Contact wells on a network of wires

(a) A network has the vertices A, B, C, D, E, wires of lengths AB = 1, AC = 2, AD = 2, CE = 2 and AE = 1, and no leads. A continuous ψ on it has the energy ∫ψ′² − Σgᵢψ(i)², with g = (1, 1, 2, −1, 3/2) at the vertices. Enclose the lowest energy E₀.
(b) As in (a), with g = (1, 1, 3, −1, 3/2).

Bounds are rounded outwards (lower ones down, upper ones up). Gaps and percentages come from the rounded numbers as printed.

(a) At fixed values v on the wells, the least ∫(ψ′² + κ²ψ²) is κv·Mv. A stretch of length L adds coth κL to M's diagonal at both ends and −1/sinh κL between them. So E₀ ≥ −κ² exactly when κM − diag g ≥ 0, and as no off-diagonal entry is positive it is enough that κ(Mv)ᵢ ≥ gᵢvᵢ for one positive v. Rational e^κ makes M rational.

κ = ln 5 gives (coth, 1/sinh) = (13/12, 5/12) for L = 1 and (313/312, 25/312) for L = 2. With v = (1, 1, 1, 1, 1),
  (124/39) ln 5 ≥ 1, as (Mv)₁ = 217/52 − 5/12 − 25/312 − 25/312 − 5/12 = 124/39
  (2/3) ln 5 ≥ 1, as (Mv)₂ = −5/12 + 13/12 = 2/3
  (24/13) ln 5 ≥ 2, as (Mv)₃ = −25/312 + 313/156 − 25/312 = 24/13
  (12/13) ln 5 ≥ −1, as (Mv)₄ = −25/312 + 313/312 = 12/13
  (62/39) ln 5 ≥ 3/2, as (Mv)₅ = −5/12 − 25/312 + 217/104 = 62/39
so E₀ ≥ −ln²5 > −2.591.

κ = ln 3 gives (coth, 1/sinh) = (5/4, 3/4) for L = 1 and (41/40, 9/40) for L = 2. With v = (4, 9, 10, 1, 6),
  (179/40) ln 3 ≥ 4, as (Mv)₁ = 91/5 − 27/4 − 9/4 − 9/40 − 9/2 = 179/40
  (33/4) ln 3 ≥ 9, as (Mv)₂ = −3 + 45/4 = 33/4
  (73/4) ln 3 ≥ 20, as (Mv)₃ = −9/10 + 41/2 − 27/20 = 73/4
  (1/8) ln 3 ≥ −1, as (Mv)₄ = −9/10 + 41/40 = 1/8
  (42/5) ln 3 ≥ 9, as (Mv)₅ = −3 − 9/4 + 273/20 = 42/5
so E₀ ≥ −ln²3 > −1.207.

κ = ln(11/4) gives (coth, 1/sinh) = (137/105, 88/105) for L = 1 and (14897/14385, 3872/14385) for L = 2. Then v = (1, 1, 2, 0, 1) has Mv = (5068/2055, 7/15, 51844/14385, −3872/14385, 4622/4795), and κv·Mv = (5068/2055 + 7/15 + 103688/14385 + 4622/4795) ln(11/4) < 1 + 1 + 8 + 3/2 = Σgv². So E₀ ≤ −ln²(11/4) < −1.023.

So −1.207 ≤ E₀ ≤ −1.023, a gap of 16% of |E₀|. Numerically (uncertified) E₀ ≈ −1.1752. On the same scale the lower bounds −2.591 and −1.207 miss it by 120% and 2.7%, and the upper by 13%.

(b) κ = ln 5 gives (coth, 1/sinh) = (13/12, 5/12) for L = 1 and (313/312, 25/312) for L = 2. With v = (1, 1, 2, 1, 1),
  (967/312) ln 5 ≥ 1, as (Mv)₁ = 217/52 − 5/12 − 25/156 − 25/312 − 5/12 = 967/312
  (2/3) ln 5 ≥ 1, as (Mv)₂ = −5/12 + 13/12 = 2/3
  (601/156) ln 5 ≥ 6, as (Mv)₃ = −25/312 + 313/78 − 25/312 = 601/156
  (12/13) ln 5 ≥ −1, as (Mv)₄ = −25/312 + 313/312 = 12/13
  (157/104) ln 5 ≥ 3/2, as (Mv)₅ = −5/12 − 25/156 + 217/104 = 157/104
so E₀ ≥ −ln²5 > −2.5903.

κ = ln(9/2) gives (coth, 1/sinh) = (85/77, 36/77) for L = 1 and (6577/6545, 648/6545) for L = 2. Then v = (1, 1, 17, 0, 2) has Mv = (7408/6545, 7/11, 221674/6545, −648/6545, 13528/6545), and κv·Mv = (7408/6545 + 7/11 + 221674/385 + 27056/6545) ln(9/2) < 1 + 1 + 867 + 6 = Σgv². So E₀ ≤ −ln²(9/2) < −2.2622.

So −2.5903 ≤ E₀ ≤ −2.2622, a gap of 14% of |E₀|. Numerically (uncertified) E₀ ≈ −2.26347. On the same scale the lower bound misses it by 14%, and the upper by 0.056%.